Ten impenetrable particles of unequal masses

Point particles of masses 3, 3, 3, 1, 1, 4, 4, 1, 1 and 4 keep that order in a hard box of length 1. H = −Σ(1/mᵢ)∂ᵢ², and ψ vanishes at every contact, so this is a billiard in a 10-simplex. Bound its ground energy E, in units of π².

Bounds are rounded outwards (lower ones down, upper ones up). Percentages come from the printed bounds.

Equal masses m are free fermions with E = 385/m, and adding mass lowers E, so 385/4 ≤ E ≤ 385.

Let s₀, …, s₁₀ be the gaps. Their product φ is positive, and its local energy Hφ/φ, whose minimum is a lower bound (Barta), is 2/(3s₀s₁) + 2/(3s₁s₂) + 2/(3s₂s₃) + 2/(s₃s₄) + 2/(s₄s₅) + 1/(2s₅s₆) + 1/(2s₆s₇) + 2/(s₇s₈) + 2/(s₈s₉) + 1/(2s₉s₁₀). Apply AM–GM with the weights (7, 5, 4, 8, 8, 4, 4, 8, 7, 5)/60. The resulting monomial is least at s = (7, 12, 9, 12, 16, 12, 8, 12, 15, 12, 5)/120, so π²E ≥ 8×60³/(5⁵·7¹⁴·8³²·9⁹·12⁶⁴·15²⁰·16²⁴·20⁵·21⁷)^(1/60), or E ≥ 118.9.

Dropping the kinetic energy of every (k + 1)-th particle turns it into a wall that may stand anywhere. A block between walls costs e/length², and by Hölder the blocks together cost at least (Σ∛e)³. Unequal blocks are triangles and tetrahedra, certified by finite elements. Their e and all cube roots are rounded down.

k | frozen particles | blocks' masses and e | cost
1 | 1, 3, 5, 7, 9 | (3) 1/3; (1) 1; (4) 1/4; (1) 1; (4) 1/4 | (0.693 + 1 + 0.629 + 1 + 0.629)³ ≥ 61.67
1 | 2, 4, 6, 8, 10 | (3) 1/3; (3) 1/3; (1) 1; (4) 1/4; (1) 1 | (0.693 + 0.693 + 1 + 0.629 + 1)³ ≥ 64.72
2 | 1, 4, 7, 10 | (3, 3) 5/3; (1, 4) 2.812; (1, 1) 5 | (1.185 + 1.411 + 1.709)³ ≥ 79.78
2 | 2, 5, 8 | (3) 1/3; (3, 1) 3.111; (4, 4) 5/4; (1, 4) 2.812 | (0.693 + 1.459 + 1.077 + 1.411)³ ≥ 99.89
2 | 3, 6, 9 | (3, 3) 5/3; (1, 1) 5; (4, 1) 2.812; (4) 1/4 | (1.185 + 1.709 + 1.411 + 0.629)³ ≥ 120.1
3 | 1, 5, 9 | (3, 3, 1) 7.330; (4, 4, 1) 6.327; (4) 1/4 | (1.942 + 1.849 + 0.629)³ ≥ 86.35
3 | 2, 6, 10 | (3) 1/3; (3, 1, 1) 10.12; (4, 1, 1) 9.474 | (0.693 + 2.163 + 2.115)³ ≥ 122.8
3 | 3, 7 | (3, 3) 5/3; (1, 1, 4) 9.474; (1, 1, 4) 9.474 | (1.185 + 2.115 + 2.115)³ ≥ 158.7
3 | 4, 8 | (3, 3, 3) 14/3; (1, 4, 4) 6.327; (1, 4) 2.812 | (1.671 + 1.849 + 1.411)³ ≥ 119.8

Each particle moves in k of its k + 1 rows, so E ≥ 61.67 + 64.72 ≥ 126.3, E ≥ (79.78 + 99.89 + 120.1)/2 ≥ 149.8 and E ≥ (86.35 + 122.8 + 158.7 + 119.8)/3 ≥ 162.5. From above, try Πsᵃ, with a power a for each gap.

gap | adjacent Σ1/m | a | Σ(1/m)/(2a − 1) | mean s
s₀ | 1/3 | 1 | 1/3 | 3/41.5 = 0.072
s₁ | 1/3 + 1/3 = 2/3 | 5/4 | 4/9 | 3.5/41.5 = 0.084
s₂ | 1/3 + 1/3 = 2/3 | 5/4 | 4/9 | 3.5/41.5 = 0.084
s₃ | 1/3 + 1 = 4/3 | 3/2 | 2/3 | 4/41.5 = 0.096
s₄ | 1 + 1 = 2 | 7/4 | 4/5 | 4.5/41.5 = 0.108
s₅ | 1 + 1/4 = 5/4 | 3/2 | 5/8 | 4/41.5 = 0.096
s₆ | 1/4 + 1/4 = 1/2 | 5/4 | 1/3 | 3.5/41.5 = 0.084
s₇ | 1/4 + 1 = 5/4 | 3/2 | 5/8 | 4/41.5 = 0.096
s₈ | 1 + 1 = 2 | 7/4 | 4/5 | 4.5/41.5 = 0.108
s₉ | 1 + 1/4 = 5/4 | 3/2 | 5/8 | 4/41.5 = 0.096
s₁₀ | 1/4 | 1 | 1/4 | 3/41.5 = 0.072

With Σ(2a + 1) = 41.5 and the fourth column's sum, Dirichlet's integral gives π²E ≤ 40.5×39.5×(2141/360)/4. A polynomial factor improves on it:

degree | terms | E ≤ | excess over 162.5 | time
0 | 1 | 241.0 | 48% | 7 ms
1 | 11 | 235.6 | 45% | 8 ms
2 | 66 | 218.8 | 35% | 10 ms
3 | 286 | 213.2 | 31% | 0.2 s

So 162.5 ≤ E ≤ 213.2, where the lower bound is that of k = 3. The last trial state has the mean gaps (0.066, 0.081, 0.082, 0.102, 0.117, 0.100, 0.075, 0.100, 0.116, 0.100, 0.061).